SU(2) electrons at fillings 2/5, 9/10 and 5/3 of the n = 2 Landau level, with Yukawa repulsion

Electrons with two degenerate flavours on the infinite plane are confined to the n = 2 Landau level, with ν particles per flux quantum. Lengths are in magnetic lengths ℓ, and energies in e²/ℓ. The pair potential is v(r) = exp(−0.4r)/r, with transform v̂(k) = 2π/√(k² + 0.16). The level's form factor is F = 1 − x + (1/8)x², with x = k². We bound ε, the least interaction energy per particle less the uniform mean field, over all flavour states, in this projected model.

Bounds are rounded outwards: lower ones and their terms down, and upper ones (the trial states' energies) up. Gaps and percentages come from the printed numbers.

The guiding centres Rⱼ have a structure factor s = ⟨|Σⱼ exp(ik·Rⱼ)|²⟩/N ≥ 0, averaged over angles and without the mean density's peak. Write x = k² and [f] = ∫s f exp(−x/2) dx. A particle has on average aₘ = 2ν − 2(−1)ᵐ + [Lₘ] ≥ 0 partners of relative angular momentum m, with Laguerre's Lₘ(x). Swapping a pair's flavours gives −(−1)ᵐ, so the SU(2) generators' structure factor, also nonnegative, has moments [Lₘ]′ = 3 − (3/2)aₘ for even m and −3 + (1/2)aₘ for odd m. Pairs of holes can't be negative in number either, so aₘ ≥ 12 − 12/ν for odd m and 4 − 4/ν for even m. With U = (1 − x + (1/8)x²)² v̂/(4π), ε = ε₀ + [U]/2, where ε₀ = −½∫U exp(−x/2) dx = −0.27698, rounded down. Since s ≥ 0, any W ≤ U has [W] ≤ [U], and any Y ≥ 0 has [Y] ≥ 0. A certificate is a W whose moment the constraints bound from below. Interval arithmetic proves each inequality for all x > 0.

ν = 2/5.
W = 0.064L₀ + 0.039L₂ + 0.007L₃ + 0.056L₄ + 0.007L₅ = 0.173 − 0.358x + 0.466x²/2 − 0.301x³/6 + 0.091x⁴/24 − 0.007x⁵/120 ≤ U

x | 0.5 | 1.2 | 2.4 | 4 | 7 | 9.6 | 15.4
U | 0.1737 | 0.0002 | 0.1445 | 0.2451 | 0.0029 | 1.365 | 29.46
W | 0.0462 | −0.0001 | 0.0835 | 0.1693 | 0.0002 | 1.273 | 29.43

So [W] = 0.29 − 0.346ν + 0.064a₀ + 0.039a₂ + 0.007a₃ + 0.056a₄ + 0.007a₅, and ε ≥ −0.27698 + 0.07580 = −0.20118.

ν = 9/10.
W = 0.03975L₀ − 0.000005L₁ + 0.026465L₂ − 0.000005L₃ + 0.039955L₄ − 0.000005L₅ − 0.000015L₆ + 0.000325L₇ = 0.106465 − 0.21489x + 0.27273x²/2 − 0.17084x³/6 + 0.05108x⁴/24 − 0.00673x⁵/120 + 0.00226x⁶/720 − 0.000325x⁷/5040 ≤ U
Y = 0.00002L₀ − 0.00001L₁ + 0.00001L₂ − 0.00001L₃ + 0.00001L₄ − 0.00001L₅ + 0.00001L₆ − 0.00001L₇ = 0.00001 + 0.00004x − 0.00012x²/2 + 0.00022x³/6 − 0.00024x⁴/24 + 0.00016x⁵/120 − 0.00006x⁶/720 + 0.00001x⁷/5040 ≥ 0

x | 0.5 | 1.2 | 1.3 | 2 | 5.3 | 6.8 | 10 | 15
U | 0.1737 | 0.0002 | 0.0033 | 0.0851 | 0.1331 | 0.0001 | 1.922 | 25.62
W | 0.0297 | 0.00004 | 0.0009 | 0.0268 | 0.0658 | 0.00004 | 1.290 | 21.36
Y | 0.00002 | 0.00002 | 0.00002 | 0.00002 | 0.0001 | 0.0001 | 0.0009 | 0.0069

So [W] − [Y]′ = 0.21142 − 0.21293ν + 0.03978a₀ + 0.02648a₂ + 0.03997a₄ + 0.00033a₇, and ε ≥ −0.27698 + 0.00989 = −0.26709.

ν = 5/3.
W = 0.07465L₀ + 0.0431L₂ + 0.0132L₃ + 0.0607L₄ + 0.0096L₅ = 0.20125 − 0.4166x + 0.5429x²/2 − 0.352x³/6 + 0.1087x⁴/24 − 0.0096x⁵/120 ≤ U
Y = 0.0001L₀ ≥ 0

x | 0.5 | 1.2 | 2.4 | 4 | 6.2 | 9.6 | 14.3
U | 0.1737 | 0.0002 | 0.1445 | 0.2451 | 0.0309 | 1.365 | 19.77
W | 0.0538 | 0.00003 | 0.0979 | 0.2009 | 0.0305 | 1.260 | 19.75
Y | 0.0001 | 0.0001 | 0.0001 | 0.0001 | 0.0001 | 0.0001 | 0.0001

So [W] − [Y]′ ≥ 0.03536 + 0.0748(a₀ − 8/5) + 0.0431(a₂ − 8/5) + 0.0132(a₃ − 24/5) + 0.0607(a₄ − 8/5) + 0.0096(a₅ − 24/5), and ε ≥ −0.27698 + 0.01768 = −0.25930.

Upper bounds come from Hartree–Fock states with full flavours and one partly filled. Uniform occupation f of a flavour gives its particles fε₀. Each crystal starts as named and is iterated towards self-consistency, which changes its pattern where marked.

State | ν = 2/5 | ν = 9/10 | ν = 5/3
uniform occupation | −0.1107 | −0.2492 | −0.2400
stripes | −0.1698 (period 6.1) | −0.2552 (period 6.7) | −0.2526 (period 6.1)
triangular Wigner crystal | −0.1486 | −0.2573 (of holes) | −0.2491 (of holes)
triangular crystal of 2-particle bubbles | −0.1679 | −0.2563 (of holes, relaxed to a honeycomb) | −0.2538 (of holes)
triangular crystal of 3-particle bubbles | −0.1718 | – | −0.2527 (of holes)
triangular crystal of 4-particle bubbles | −0.1615 | – | −0.2486 (of holes)

Optimized lower bounds follow, first from the pair constraints up to a given m, and last with one group of them left out.

Constraints | ν = 2/5 | ν = 9/10 | ν = 5/3 | Time
s ≥ 0 alone | −0.2770 | −0.2770 | −0.2770 | –
m ≤ 1 | −0.2770 | −0.2770 | −0.2770 | 0.08 s
m ≤ 3 | −0.2770 | −0.2770 | −0.2770 | 0.07 s
m ≤ 5 | −0.2009 | −0.2695 | −0.2593 | 0.06 s
m ≤ 7 | −0.2005 | −0.2670 | −0.2588 | 0.1 s
m ≤ 11 | −0.2002 | −0.2670 | −0.2588 | 0.1 s
m ≤ 15 | −0.2002 | −0.2670 | −0.2587 | 0.2 s
m ≤ 19 | −0.2002 | −0.2670 | −0.2587 | 0.3 s
m ≤ 19 without aₘ ≥ 0 | −0.2770 | −0.2770 | −0.2587 | –
m ≤ 19 without the flavour channel | −0.2002 | −0.2670 | −0.2587 | –
m ≤ 19 without hole pairs | – | – | −0.2770 | –

With gaps relative to the best trial energy:
At ν = 2/5, −0.2002 ≤ ε ≤ −0.1718 (17%); at maximal polarization, the pair constraints of the one partly filled flavour give ε ≥ −0.2001.
At ν = 9/10, −0.2670 ≤ ε ≤ −0.2573 (3.8%); at maximal polarization, the pair constraints of the one partly filled flavour give ε ≥ −0.2578.
At ν = 5/3, −0.2587 ≤ ε ≤ −0.2538 (1.9%); at maximal polarization, the pair constraints of the one partly filled flavour give ε ≥ −0.2586.

The first amplitudes at the relaxations' optima are uncertified, and 0 means under 0.0005.

m | 0 | 1 | 2 | 3 | 4 | 5 | 6 | 7
pseudopotential Vₘ | 0.269 | 0.139 | 0.164 | 0.117 | 0.149 | 0.0806 | 0.0562 | 0.0422
ν = 2/5: aₘ with pair constraints | 0 | 1.72 | 0 | 0 | 0 | 0 | 0 | 3.67
in the best trial state | 0 | 1.54 | 0 | 0.87 | 0 | 1.00 | 0 | 1.50
ν = 9/10: aₘ with pair constraints | 0 | 3.61 | 0 | 3.48 | 0 | 2.18 | 3.02 | 0
in the best trial state | 0 | 3.56 | 0 | 3.56 | 0 | 3.56 | 0 | 3.56
ν = 5/3: aₘ with pair constraints | 1.60 | 5.04 | 1.60 | 4.80 | 1.60 | 4.80 | 1.60 | 4.80